Contact wells on a ring

A particle on a ring of length 6 has H = −d²/dx² − Σgᵢδ(x − xᵢ) (ħ²/2m = 1), with g = (2, 3/2, 3, 2) at the points 0, 2, 3, 5. Enclose the lowest energy E₀.

Bounds are rounded outwards (lower ones down, upper ones up). Gaps and percentages come from the rounded numbers as printed.

At fixed values v on the wells, the least ∫(ψ′² + κ²ψ²) is κv·Mv. A stretch of length L adds coth κL to M's diagonal at both ends and −1/sinh κL between them. So E₀ ≥ −κ² exactly when κM − diag g ≥ 0, and as no off-diagonal entry is positive it is enough that κ(Mv)ᵢ ≥ gᵢvᵢ for one positive v. Rational e^κ makes M rational.

κ = ln 7 gives (coth, 1/sinh) = (25/24, 7/24) for L = 1 and (1201/1200, 49/1200) for L = 2. With v = (1, 1, 1, 1),
  (171/100) ln 7 ≥ 2, as (Mv)₁ = 817/400 − 49/1200 − 7/24 = 171/100
  (171/100) ln 7 ≥ 3/2, as (Mv)₂ = −49/1200 + 817/400 − 7/24 = 171/100
  (171/100) ln 7 ≥ 3, as (Mv)₃ = −7/24 + 817/400 − 49/1200 = 171/100
  (171/100) ln 7 ≥ 2, as (Mv)₄ = −7/24 − 49/1200 + 817/400 = 171/100
so E₀ ≥ −ln²7 > −3.79.

κ = ln 5 gives (coth, 1/sinh) = (13/12, 5/12) for L = 1 and (313/312, 25/312) for L = 2. With v = (1, 2, 5, 1),
  (157/104) ln 5 ≥ 2, as (Mv)₁ = 217/104 − 25/156 − 5/12 = 157/104
  (209/104) ln 5 ≥ 3, as (Mv)₂ = −25/312 + 217/52 − 25/12 = 209/104
  (495/52) ln 5 ≥ 15, as (Mv)₃ = −5/6 + 1085/104 − 25/312 = 495/52
  (33/26) ln 5 ≥ 2, as (Mv)₄ = −5/12 − 125/312 + 217/104 = 33/26
so E₀ ≥ −ln²5 > −2.60.

κ = ln(9/2) gives (coth, 1/sinh) = (85/77, 36/77) for L = 1 and (6577/6545, 648/6545) for L = 2. Then v = (0, 1, 2, 0) has Mv = (−648/6545, 7682/6545, 24544/6545, −1296/6545), and κv·Mv = (7682/6545 + 49088/6545) ln(9/2) < 3/2 + 12 = Σgv². So E₀ ≤ −ln²(9/2) < −2.26.

So −2.60 ≤ E₀ ≤ −2.26, a gap of 14% of |E₀|. Numerically (uncertified) E₀ ≈ −2.470. On the same scale the lower bounds −3.79 and −2.60 miss it by 53% and 5.3%, and the upper by 8.5%.